A Landau-level droplet of six bosons at L = 5 with contact repulsion: bounds from pair numbers

Six bosons in the plane are restricted to one Landau level, with orbitals of angular momentum 0, 1, 2, … and total angular momentum L = 5, which leaves 7 states. A pair of relative angular momentum m (even) has the energy V_m = 1 at m = 0 and 0 beyond. Bound the least interaction energy E.

After allowing for any numerical error, bounds are rounded outwards (lower ones down, upper ones up).

The energy is Σ V_m n_m, where n_m ≥ 0 is the mean number of pairs with that m, so conditions on the n_m bound it from below. The m of the 15 pairs sum to 6/2 times the part of L that isn't in the centre of mass, so Σ m n_m ≤ 6·5/2 = 15, a mean m ≤ 1. The optimum, on the convex hull of V_m, is n₀ = 7.5 and n₂ = 7.5, with V₀ = 1 and V₂ = 0, so E ≥ 7.5·1 + 7.5·0 → 7.500.

The guiding-centre structure factor at wave number √x is a mean square. Averaged over directions, that says S(x) = 3 exp(x/2) + Σ n_m L_m(x) ≥ 0, with Laguerre's L_m. That optimum satisfies this at all 19 points tried, so nothing is gained.

From above, the best single configuration, in the orbitals 0⁴ 2¹ 3¹ (exponents are occupations), has n₀, n₂, n₄ ≈ 9.63, 5.25, 0.13 and, from all its unrounded n_m, E ≤ 9.625. Diagonalization gives 7.50, 7.50, 0 and E ≤ 7.501. So the pair bound is already sharp, to within 10⁻⁶ before rounding.

For L = 2 to 7, the best of these methods, rerun at each L, put E in [12.000, 12.001], [10.500, 10.501], [9.000, 9.001], [7.500, 7.501], [6.000, 6.001], [4.500, 6.001]. So it falls strictly on reaching L = 3, 4, 5 and 6, where the lowest state can't be a centre-of-mass excitation.